Ising model on the simple cubic lattice, with J₁, J₂, J₃, J₄, J₅ and h

The infinite simple cubic lattice consists of the integer points (x, y, z), with metric R² = x² + y² + z². Each site has a spin σ = ±1, and H = Σ J σᵢσⱼ − Σ h σᵢ, counting each pair once, with couplings labelled by symmetry class.

class | R² | example | pairs per site
1 | 1 | (0,0,0) to (1,0,0) | 3
2 | 2 | (0,0,0) to (1,1,0) | 6
3 | 3 | (0,0,0) to (1,1,1) | 4
4 | 4 | (0,0,0) to (2,0,0) | 3
5 | 5 | (0,0,0) to (2,1,0) | 12

Bound the ground-state energy per site, E₀, for (J₁, J₂, J₃, J₄, J₅, h) = (4, 2, 1, 2, −1, 28), (3, 3, −1, 3, −2, 3), (6, 5, 3, 3, 3, 56) and (8, 6, 5, −6, 9, 323).

With spatial averages M = ⟨σ⟩ and C = ⟨σᵢσⱼ⟩, the energy per site is E = 3J₁C₁ + 6J₂C₂ + 4J₃C₃ + 3J₄C₄ + 12J₅C₅ − hM. An inequality that holds in every state of a small cluster can be averaged over all the cluster's symmetry images. That makes it a linear constraint on these moments in any configuration, periodic or not. Below, a, b, c, … are the values on a cluster's sites, in order, and brackets give the classes of their pairs. Each step adds a constraint that the last optimum violates, and minimizes E again. The steps were picked from a wider search, with the final certificate known.

For (4, 2, 1, 2, −1, 28), E = −28M + 12C₁ + 12C₂ + 4C₃ + 6C₄ − 12C₅. Term by term, E ≥ −74 at the moments (M, C₁, C₂, C₃, C₄, C₅) = (1, −1, −1, −1, −1, 1).
On the pair a (0,0,0), b (1,0,0) [in class 1], L₁ = ⟨(1−a)(1−b)⟩ = 1 − 2M + C₁ ≥ 0. It was −2 at the last optimum; now linear programming gives E ≥ −50 at (1, 1, −1, −1, −1, 1).
On (0,0,0), (2,0,0) [in class 4], L₂ = ⟨(1−a)(1−b)⟩ = 1 − 2M + C₄ ≥ 0. It was −2; now E ≥ −46 at (0, −1, −1, −1, −1, 1).
On the triangle a (0,0,0), b (2,0,0), c (1,2,0) [ab in class 4; ac, bc in 5], ⟨(a+b−c)²⟩ = 3 + 2C₄ − 4C₅ ≥ 1, as the sum is odd, so L₃ = 1 + C₄ − 2C₅ ≥ 0. It was −2; now E ≥ −38 at (1, 1, −1, −1, 1, 1).
On (0,0,0), (1,1,1) [in class 3], L₄ = ⟨(1−a)(1−b)⟩ = 1 − 2M + C₃ ≥ 0. It was −2; now E ≥ −34 at (0, −1, −1, −1, −1, 0).
On (0,0,0), (1,0,0), (0,1,0) [ab, ac in 1; bc in 2], (a+b+c)² ≥ 1 gives L₅ = 1 + 2C₁ + C₂ ≥ 0. It was −2; now E ≥ −32 at (1/2, 0, −1, 0, 0, 1/2).
On (0,0,0), (1,1,0) [in class 2], L₆ = ⟨(1−a)(1−b)⟩ = 1 − 2M + C₂ ≥ 0. It was −1; now E ≥ −74/3 at (1/3, −1/3, −1/3, −1/3, −1/3, 1/3).
On the tetrahedron a (−1,0,0), b (1,0,0), c (0,2,0), d (0,0,1) [ad, bd in 2; ab in 4; ac, bc, cd in 5], ⟨(a+b−c+d−1)²⟩ = 5 − 4M + 4C₂ + 2C₄ − 6C₅ ≥ 1, so L₇ = 2 − 2M + 2C₂ + C₄ − 3C₅ ≥ 0. It was −2/3; now E ≥ −22 at (1/3, −1/3, −1/3, −1/3, −1/3, 1/9).
On a (0,−1,0), b (−1,0,0), c (0,0,0), d (1,0,0), e (0,1,0), f (0,0,2) [ac, bc, cd, ce in 1; ab, ad, be, de in 2; ae, bd, cf in 4; af, bf, df, ef in 5], ⟨(a+b+c+d+e−f−1)²⟩ = 7 − 8M + 8C₁ + 8C₂ + 2C₄ − 8C₅ ≥ 1, so L₈ = 3 − 4M + 4C₁ + 4C₂ + C₄ − 4C₅ ≥ 0. It was −16/9; now E ≥ −222/13 at (7/13, 1/13, 1/13, 1/13, 1/13, 5/13).
On a (1,0,−1), b (0,−1,0), c (0,0,0), d (1,0,0), e (0,1,0), f (1,0,1) [ad, bc, cd, ce, df in 1; ac, bd, cf, de in 2; ab, ae, bf, ef in 3; af, be in 4], ⟨(a+b+c+d+e+f−3)²⟩ = 15 − 36M + 10C₁ + 8C₂ + 8C₃ + 4C₄ ≥ 1, so L₉ = 7 − 18M + 5C₁ + 4C₂ + 4C₃ + 2C₄ ≥ 0. It was −20/13; now E ≥ −16 at (1/2, 0, 1/4, 1/4, 0, 1/2).
The certificate is E + 16 = L₁ + (3/2)L₃ + L₇ + (3/2)L₈ + L₉, in which no term is negative. From above, a search of periodic cells suggests σ = −1 only at (0,0,0), (2,1,0), (1,2,0), (1,0,1), (3,1,1), (0,2,1), (1,1,2), (0,1,3), with periods (2,2,2), (2,−2,2), (−2,2,2) (32-site cell). Per cell 48 of 96, 72 of 192, 48 of 128, 48 of 96 and 96 of 384 pairs are antiparallel, which matches the optimum, so E₀ = −16.
Relative to the ordering energy (a uniformly random configuration’s energy minus this one’s), 16, the gap went 363%, 213%, 188%, 138%, 113%, 100%, 54%, 38%, 6.7%, 0, and dropping one constraint reopens it to 5.4% (L₁), 5.4% (L₃), 3.1% (L₇), 21% (L₈) or 6.7% (L₉). For general couplings the multipliers are (h − 9J₂ − 8J₃ − 6J₄ − 12J₅)/2 on L₁, (3J₂ − 6J₃ + 6J₄ + 12J₅)/2 on L₂, (6J₁ − 27J₂ + 22J₃ + 6J₄ − 36J₅ − h)/8 on L₃, (3J₂ + h − 6J₁ − 6J₃ − 6J₄ − 12J₅)/4 on L₇, (6J₁ + 9J₂ − 2J₃ + 6J₄ + 12J₅ − h)/8 on L₈ and J₃ on L₉. Varying h alone, the proof holds for 26 ≤ h ≤ 40.

For (3, 3, −1, 3, −2, 3), E = −3M + 9C₁ + 18C₂ − 4C₃ + 9C₄ − 24C₅. With L₁ to L₉, E ≥ −34 at (−1, 0, −1, 1, 1, 1).
On a (0,−1,0), b (−1,0,0), c (1,0,0), d (0,1,0), e (0,0,2) [ab, ac, bd, cd in 2; ad, bc in 4; ae, be, ce, de in 5], ⟨(a+b+c+d−e)²⟩ = 5 + 8C₂ + 4C₄ − 8C₅ ≥ 1, so L₁₀ = 1 + 2C₂ + C₄ − 2C₅ ≥ 0. It was −2; now E ≥ −22 at (−1/2, −1/2, 0, 1, 1, 1).
On a (−1,0,0), b (0,0,0), c (1,0,0), d (0,2,0), e (0,0,1) [ab, bc, be in 1; ae, ce in 2; ac, bd in 4; ad, cd, de in 5], ⟨(a+b+c−d+e)²⟩ = 5 + 6C₁ + 4C₂ − 6C₅ ≥ 1, so L₁₁ = 2 + 3C₁ + 2C₂ − 3C₅ ≥ 0. It was −5/2; now E ≥ −73/4 at (−1/12, −1/2, 0, 1, −2/3, 1/6).
On a (0,0,−1), b (0,−1,0), c (−1,0,0), d (0,0,0), e (1,1,0), f (1,0,1), g (0,1,1), add these lines, whose means follow the arrows:
  ad + bd + cd → 3C₁
  ab + ac + bc + ef + eg + fg − (de + df + dg) → 3C₂
  −(ae + bf + cg) → −3C₃
  −(af + ag + be + bg + ce + cf) → −6C₅
Over 2⁷ states the least sum is −3, so L₁₂ = 1 + C₁ + C₂ − C₃ − 2C₅ ≥ 0. It was −5/6; now E ≥ −31/2 at (0, −1/2, 0, 1/2, −1, 0).
On (0,0,0), (1,0,0), (2,0,0) [ab, bc in 1; ac in 4], (a+b+c)² ≥ 1 gives L₁₃ = 1 + 2C₁ + C₄ ≥ 0. It was −1; now E ≥ −71/5 at (1/5, −1/5, 0, 2/5, −3/5, 1/5).
On the centred octahedron a (0,0,−1), b (0,−1,0), c (−1,0,0), d (0,0,0), e (1,0,0), f (0,1,0), g (0,0,1), add:
  −(a + b + c + e + f + g) − 2d → −8M
  2(ad + bd + cd + de + df + dg) → 12C₁
  ab + ac + ae + af + bc + be + bg + cf + cg + ef + eg + fg → 12C₂
  ag + bf + ce → 3C₄
Over 2⁷ states the least sum is −5, so L₁₄ = 5 − 8M + 12C₁ + 12C₂ + 3C₄ ≥ 0. It was −4/5; now E ≥ −14 at (0, −1/3, 0, 0, −1/3, 1/3).
The certificate is E + 14 = (5/2)L₃ + (1/4)L₈ + 5L₁₀ + 4L₁₂ + (1/2)L₁₃ + (1/4)L₁₄. Take σ = −1 only where x + 2y − z ≡ 0, 1 mod 4 (4-site cell). Per cell 8 of 12, 12 of 24, 8 of 16, 8 of 12 and 16 of 48 pairs are antiparallel, which matches the optimum, so E₀ = −14.
Relative to the ordering energy, 14, the gap went 143%, 57%, 30%, 11%, 1.4%, 0, and dropping one constraint reopens it to 8.6% (L₃), 66% (L₁₀), 29% (L₁₂), 0.30% (L₁₃) or 1.4% (L₁₄). Dropping just L₈ costs nothing. As C₁ = −1/3 − L₃ + (1/3)L₈ + (1/3)L₁₀ + (5/6)L₁₃ − (1/6)L₁₄, any configuration within ε of E₀ has −1/3 − (2/3)ε ≤ C₁ ≤ −1/3 + (5/3)ε.

For (6, 5, 3, 3, 3, 56), E = −56M + 18C₁ + 30C₂ + 12C₃ + 9C₄ + 36C₅. With L₁ to L₁₄, E ≥ −72 at (0, 5/6, −1, −1, −1, −1).
On a (0,0,0), b (2,0,0), c (0,1,0), d (1,2,0) [ac in 1; cd in 2; ab in 4; ad, bc, bd in 5], ⟨(a+b+c+d−1)²⟩ = 5 − 8M + 2C₁ + 2C₂ + 2C₄ + 6C₅ ≥ 1, so L₁₅ = 2 − 4M + C₁ + C₂ + C₄ + 3C₅ ≥ 0. It was −13/6; now E ≥ −55 at (0, 1/3, −1, −1, 1, −7/9).
On a (0,0,−1), b (0,−1,0), c (−1,0,0), d (1,1,0), e (1,0,1), f (0,1,1) [ab, ac, bc, de, df, ef in 2; ad, be, cf in 3; ae, af, bd, bf, cd, ce in 5], ⟨(a+b+c+d+e+f−1)²⟩ = 7 − 12M + 12C₂ + 6C₃ + 12C₅ ≥ 1, so L₁₆ = 1 − 2M + 2C₂ + C₃ + 2C₅ ≥ 0. It was −32/9; now E ≥ −1597/53 at (11/53, −31/53, 14/53, −23/53, 9/53, −18/53).
On a (0,0,0), b (1,0,0), c (2,0,0), d (0,1,0), e (1,1,0), f (2,1,0) [ab, ad, bc, be, cf, de, ef in 1; ae, bd, bf, ce in 2; ac, df in 4; af, cd in 5], ⟨(a+b+c+d+e+f−1)²⟩ = 7 − 12M + 14C₁ + 8C₂ + 4C₄ + 4C₅ ≥ 1, so L₁₇ = 3 − 6M + 7C₁ + 4C₂ + 2C₄ + 2C₅ ≥ 0. It was −86/53; now E ≥ −362/13 at (5/26, −2/13, 3/13, −8/13, −8/13, −3/13).
On a (−1,0,0), b (0,0,0), c (1,0,0), d (0,2,0) [ab, bc in 1; ac, bd in 4; ad, cd in 5], ⟨(a+b+c+d−1)²⟩ = 5 − 8M + 4C₁ + 4C₄ + 4C₅ ≥ 1, so L₁₈ = 1 − 2M + C₁ + C₄ + C₅ ≥ 0. It was −5/13; now E ≥ −83/3 at (1/3, −1/3, 1/3, −1/3, 1/3, −1/3).
On a (0,0,−1), b (0,−1,0), c (−1,0,0), d (0,0,0), e (1,0,0), f (0,1,0), g (1,1,0), k (0,0,1), add:
  −5(a + b + c + e + f + k) − 14(d + g) → −58M
  4(ad + bd + cd + de + df + dk + eg + fg) → 32C₁
  10dg + ab + ac + ae + af + bc + be + bk + cf + ck + ef + ek + fk → 22C₂
  4(ag + gk) → 8C₃
  ak + bf + ce → 3C₄
  4(bg + cg) → 8C₅
Over 2⁸ states the least sum is −25, so L₁₉ = 25 − 58M + 32C₁ + 22C₂ + 8C₃ + 3C₄ + 8C₅ ≥ 0. It was −2; now E ≥ −82/3 at (1/6, −2/3, 2/3, −2/3, 2/3, −2/3).
The certificate is E + 82/3 = (15/16)L₁ + (29/12)L₁₅ + (32/3)L₁₆ + (31/48)L₁₇ + (115/24)L₁₈ + (1/6)L₁₉. Take σ = −1 only where 3x + 5y − z ≡ 0, 2, 4, 6, 8 mod 12 (12-site cell). Per cell 30 of 36, 12 of 72, 40 of 48, 6 of 36 and 120 of 144 pairs are antiparallel, which matches the optimum, so E₀ = −82/3.
Relative to the ordering energy, 82/3, the gap went 163%, 101%, 10%, 1.9%, 1.2%, 0, and dropping one constraint reopens it to 8.5% (L₁₅), 101% (L₁₆), 2.6% (L₁₇), 1.9% (L₁₈) or 1.2% (L₁₉). Dropping just L₁ costs nothing. The simpler choice of σ = −1 only where x + y + z ≡ 0 mod 2 (2-site cell, rock-salt order) has moments (0, −1, 1, −1, 1, −1), so the certificate's nonzero term is L₁₉ = 2, and it lies (1/6)·2 = 1/3 above the lower bound.

For (8, 6, 5, −6, 9, 323), E = −323M + 24C₁ + 36C₂ + 20C₃ − 18C₄ + 108C₅. With L₁ to L₁₉, E ≥ −297 at (1, 1, 1, 1, 1, −1/3).
On (0,0,0), (2,1,0) [in class 5], L₂₀ = ⟨(1−a)(1−b)⟩ = 1 − 2M + C₅ ≥ 0. It was −4/3; now E ≥ −7333/41 at (21/41, 1/41, 1/41, 1/41, 1, 1/41).
On the octahedron a (0,0,0), b (0,1,0), c (1,1,0), d (0,0,1), e (1,0,1), f (1,1,1) [ab, ad, bc, cf, de, ef in 1; ac, ae, bd, bf, ce, df in 2; af, be, cd in 3], ⟨(a+b+c+d+e+f−3)²⟩ = 15 − 36M + 12C₁ + 12C₂ + 6C₃ ≥ 1, so L₂₁ = 7 − 18M + 6C₁ + 6C₂ + 3C₃ ≥ 0. It was −76/41; now E ≥ −343/2 at (1/2, 1/3, 0, 0, 1, 0).
On (0,0,0), (2,0,0), (0,1,0) [ac in 1; ab in 4; bc in 5], (b+c−a)² ≥ 1 gives L₂₂ = 1 − C₁ − C₄ + C₅ ≥ 0. It was −1/3; now E ≥ −512/3 at (2/3, 1/3, 1/3, 1/3, 1, 1/3).
On the cube a (0,0,0), b (1,0,0), c (0,1,0), d (1,1,0), e (0,0,1), f (1,0,1), g (0,1,1), k (1,1,1), add:
  −5(a + b + c + d + e + f + g + k) → −40M
  ab + ac + ae + bd + bf + cd + cg + dk + ef + eg + fk + gk → 12C₁
  ad + af + ag + bc + be + bk + ce + ck + df + dg + ek + fg → 12C₂
  ak + bg + cf + de → 4C₃
Over 2⁸ states the least sum is −16, so L₂₃ = 4 − 10M + 3C₁ + 3C₂ + C₃ ≥ 0. It was −1/3; now E ≥ −335/2 at (1/2, 0, 1/3, 0, 1, 0).
The certificate is E + 335/2 = (27/4)L₄ + 96L₂₀ + (5/4)L₂₁ + 12L₂₂ + (19/2)L₂₃ + 6(1 − C₄). Take σ = −1 only at (0,0,0), with periods (1,0,1), (1,0,−1), (0,2,0) (4-site cell). Per cell 6 of 12, 8 of 24, 8 of 16, 0 of 12 and 24 of 48 pairs are antiparallel, which matches the optimum, so E₀ = −335/2.
Relative to the ordering energy, 335/2, the gap went 77%, 6.8%, 2.4%, 1.9%, 0, and dropping one constraint reopens it to 3.3% (L₄), 30% (L₂₀), 0.36% (L₂₁), 2.4% (L₂₂) or 1.9% (L₂₃). For general couplings the multipliers are (8J₃ + h − 6J₁ − 12J₂ − 24J₅)/4 on L₄, 3J₁ − 6J₂ + 12J₅ on L₂₀, (6J₁ + 4J₂ + 8J₃ + 24J₅ − h)/4 on L₂₁, 6J₂ − 3J₁ on L₂₂, (h − 6J₁ − 8J₃ − 24J₅)/2 on L₂₃ and 3J₁ − 6J₂ − 3J₄ on (1 − C₄). Varying J₂ alone, the proof holds for 19/4 ≤ J₂ ≤ 7.

The searches whose results were kept took 2 s.